A donor in a parabolic wire

The confinement has ω_x = 0.5 and ω_y = 1. In effective atomic units and without spin, H = ½p² + 0.125x² + ½y² − 1/r. Enclose E, the lowest level with odd parity under x → −x, even parity under y → −y and even parity under z → −z, in the 3D continuum.

Bounds, including intermediate ones, are rounded outwards (lower ones down, upper ones up). Gaps and percentages come from the printed numbers.

Expanded, H = H₀ − 1/r with H₀ = ½p² + 0.125x² + ½y². Its normal modes have Ω = 0.5 along x, with one quantum of 0.5 for the odd parity; Ω = 1 along y, and motion along z is free. So its spectrum in the sector starts at E₀ = 1.25.

Dropping the harmonic terms leaves the Coulomb level n = 2, so E ≥ −1/8. Giving 0.195p² to the attraction puts its level n = 2 at −0.125/0.39. Then H₀ − 0.195p² starts at 1.25·√0.61 ≥ 0.9762. Together, E ≥ 0.6556. From above, the trial function r e^(−λr) with nℓ, abs(m) = 2p, 1 has ⟨H⟩ = 0.5λ² − 0.5λ + 1.3125/λ², and λ = 1.4 gives E ≤ 0.9497.

To prove E ≥ ε, show that H − ε has no negative eigenvalue. For a share t of the kinetic energy, write H − ε = [t(p² + λ²)/2 − 1/r] + W. The bracket is diagonal in the Sturmians, which are Coulomb functions with the common exponent λ and ⟨1/r⟩ = 1. Its entries are tλn − 1, with n = radial nodes + ℓ + 1, so only the first few are negative. If W ≥ 0, then W ≥ WP(PWP)⁻¹PW for any projector P (Aronszajn), and with P on a few Sturmians that leaves a finite matrix. For one function φ, with w = ⟨s, Wφ⟩ on each Sturmian s, the determinant changes sign, so that one negative eigenvalue is lifted, if ⟨φ, Wφ⟩ + Σw²/(tλn − 1) < 0. Sturmians left out of a table have w = 0.

Take t = 0.24, λ = 1.8 and ε = 0.7. Then H₀ − 0.12p² starts at 1.25·√0.76 ≥ 1.0897. That is at least ε + tλ²/2 = 1.0888, so W ≥ 0. For the single Sturmian φ with nℓ, abs(m) = 2p, 1,
  Wφ = [2.736/r − 2.32 + 0.125x² + ½y²]φ.
The table has each operator's element between s and φ at λ = 1. By scaling, w is their sum with the weights −2.32/1.8 ≈ −1.2889, 0.125/1.8³ ≈ 0.021433 and 0.5/1.8³ ≈ 0.085734, plus 2.736 for s = φ.
s (nℓ, abs(m)) | overlap | x² | y² | w | tλn − 1 | w²/(tλn − 1)
2p, 1 | 2 | 9 | 3 | 0.6083 | −0.136 | −2.721
3p, 1 | −1 | −27/2 | −9/2 | 0.6138 | 0.296 | 1.273
4p, 1 | 0 | 27√10/10 | 9√10/10 | 0.4270 | 0.728 | 0.2505
4f, 3 | 0 | 6 | −6 | −0.3858 | 0.728 | 0.2045
4f, 1 | 0 | −6√15/5 | −2√15/5 | −0.2324 | 0.728 | 0.07419
5p, 1 | 0 | −9√5/10 | −3√5/10 | −0.1006 | 1.16 | 0.008724
5f, 3 | 0 | −3√2/2 | 3√2/2 | 0.1364 | 1.16 | 0.01604
5f, 1 | 0 | 3√30/10 | √30/10 | 0.08218 | 1.16 | 0.0058
The last column and ⟨φ, Wφ⟩ = 0.6083 add up to −0.28 < 0. That lifts the bracket's only negative entry, so E ≥ 0.7.

A mixture φ = Σ c·s does better, at t = 0.22, λ = 1.8 and ε = 0.736. Then H₀ − 0.11p² starts at 1.25·√0.78 ≥ 1.1039. That covers ε + tλ²/2 = 1.0924. With ⟨X⟩ for ⟨s, Xφ⟩ at λ = 1.8,
  w = ⟨s, Wφ⟩ = 1.404·n·c − 2.356⟨1⟩ + 0.125⟨x²⟩ + 0.5⟨y²⟩.
s (nℓ, abs(m)) | c | ⟨1⟩ | ⟨x²⟩ | ⟨y²⟩ | w | tλn − 1 | w²/(tλn − 1)
2p, 1 | 15 | 18.8889 | 31.1753 | 9.02002 | 6.0247 | −0.208 | −174.50
3p, 1 | −4 | −14.1216 | −52.6732 | −14.1284 | 2.7741 | 0.188 | 40.934
4p, 1 | −1 | 1.29142 | 36.5418 | 7.84278 | −0.16947 | 0.584 | 0.0492
4f, 3 | 1 | 2.2222 | 27.997 | −14.280 | −3.2599 | 0.584 | 18.197
4f, 1 | 1 | 2.2222 | −12.558 | −2.4151 | −2.3968 | 0.584 | 9.8367
5p, 1 | 0 | 1.1785 | −5.8899 | 1.1040 | −2.9608 | 0.98 | 8.9452
5f, 3 | 0 | −0.785674 | −15.1804 | 0.630900 | 0.26895 | 0.98 | 0.0738
5f, 1 | 0 | −0.78567 | 2.0764 | −1.1862 | 1.5175 | 0.98 | 2.3498
6p, 1 | 0 | 0 | −4.8134 | −2.7638 | −1.9836 | 1.376 | 2.8595
6f, 3 | 0 | 0 | 0.97163 | 5.8871 | 3.0650 | 1.376 | 6.8272
6f, 1 | 0 | 0 | 3.8117 | 2.1560 | 1.5545 | 1.376 | 1.7562
6h, 5 | 0 | 0 | 5.1440 | −5.1440 | −1.9290 | 1.376 | 2.7042
6h, 3 | 0 | 0 | 1.4363 | −4.5036 | −2.0723 | 1.376 | 3.1210
6h, 1 | 0 | 0 | −3.7694 | −1.7298 | −1.3361 | 1.376 | 1.2974
7p, 1 | 0 | 0 | 1.7950 | 0.78163 | 0.61519 | 1.772 | 0.214
7f, 3 | 0 | 0 | 0.83159 | −2.0838 | −0.93795 | 1.772 | 0.496
7f, 1 | 0 | 0 | −1.4775 | −0.65415 | −0.51176 | 1.772 | 0.148
7h, 5 | 0 | 0 | −1.48495 | 1.48495 | 0.55686 | 1.772 | 0.175
7h, 3 | 0 | 0 | −0.414611 | 1.30007 | 0.59821 | 1.772 | 0.202
7h, 1 | 0 | 0 | 1.0881 | 0.49934 | 0.38568 | 1.772 | 0.0839
Here Σ cw = 73.79 and the last column sums to −74.23. Their total is negative, so E ≥ 0.736.

Now P takes all Sturmians with n ≤ N. The upper bound is Rayleigh–Ritz's in the same shells, with its own λ, and both are checked in interval arithmetic.
N | functions | λ | t | lower | upper | gap/binding | seconds, given λ
2 | 1 | 1.6 | 0.274 | 0.711 | 0.95 | 0.49 | 0.01
3 | 2 | 2.2 | 0.172 | 0.715 | 0.88 | 0.34 | 0.01
4 | 5 | 1.8 | 0.222 | 0.740 | 0.793 | 0.11 | 0.01
6 | 14 | 2 | 0.185 | 0.7556 | 0.7689 | 0.027 | 0.02
8 | 30 | 2.5 | 0.129 | 0.7614 | 0.76471 | 0.0068 | 0.02
11 | 70 | 3 | 0.094 | 0.76339 | 0.76390 | 0.0010 | 0.03
15 | 168 | 2.5 | 0.128 | 0.763721 | 0.7637551 | 7.0e-5 | 0.2
21 | 440 | 2.5 | 0.128 | 0.76374512 | 0.76374610 | 2.0e-6 | 1
The binding energy obeys 0.48625390 ≤ E₀ − E ≤ 0.48625488, and relative gaps use its lower end. The earlier lower bounds fall short of the best upper one by 183% (free atom), 22% (shared kinetic energy), 13% (one-function projection) and 5.7% (mixture).

Keeping only the lowest angular momenta, at N = 15 and the same λ, with t searched afresh:
max ℓ | its weight in ψ at N = 21 (uncertified) | lower | upper
1 | 0.9100 | 0.721 | 0.861
3 | 0.0799 | 0.751 | 0.779
5 | 0.0087 | 0.7604 | 0.7666
7 | 0.0012 | 0.76296 | 0.76435
9 | 1.9e-4 | 0.76351 | 0.76389

The best Ritz function's moments (uncertified), with the first trial's in brackets, are ⟨1/r⟩ ≈ 0.594 (0.700), ⟨x²⟩ ≈ 2.40 (2.30), ⟨y²⟩ ≈ 0.460 (0.765) and ⟨z²⟩ ≈ 1.72 (0.765).

Other levels, bounded the same way:
sector | level | lower | upper | level − E ≥ | ≤
even in x, even in y, even in z | 1 | −0.17269 | −0.17267 | −0.93644 | −0.93641
even in x, even in y, odd in z | 1 | 0.47246 | 0.47274 | −0.29129 | −0.29100
odd in x, even in y, odd in z | 1 | 1.0343 | 1.0358 | 0.2705 | 0.2721

Varying a factor on the confining frequencies:
factor | E₀ | binding at least | at most
0.3 | 0.375 | 0.30793 | 0.30795
0.7 | 0.875 | 0.42350 | 0.42351
1 | 1.25 | 0.48625 | 0.48626
1.4 | 1.75 | 0.55454 | 0.55456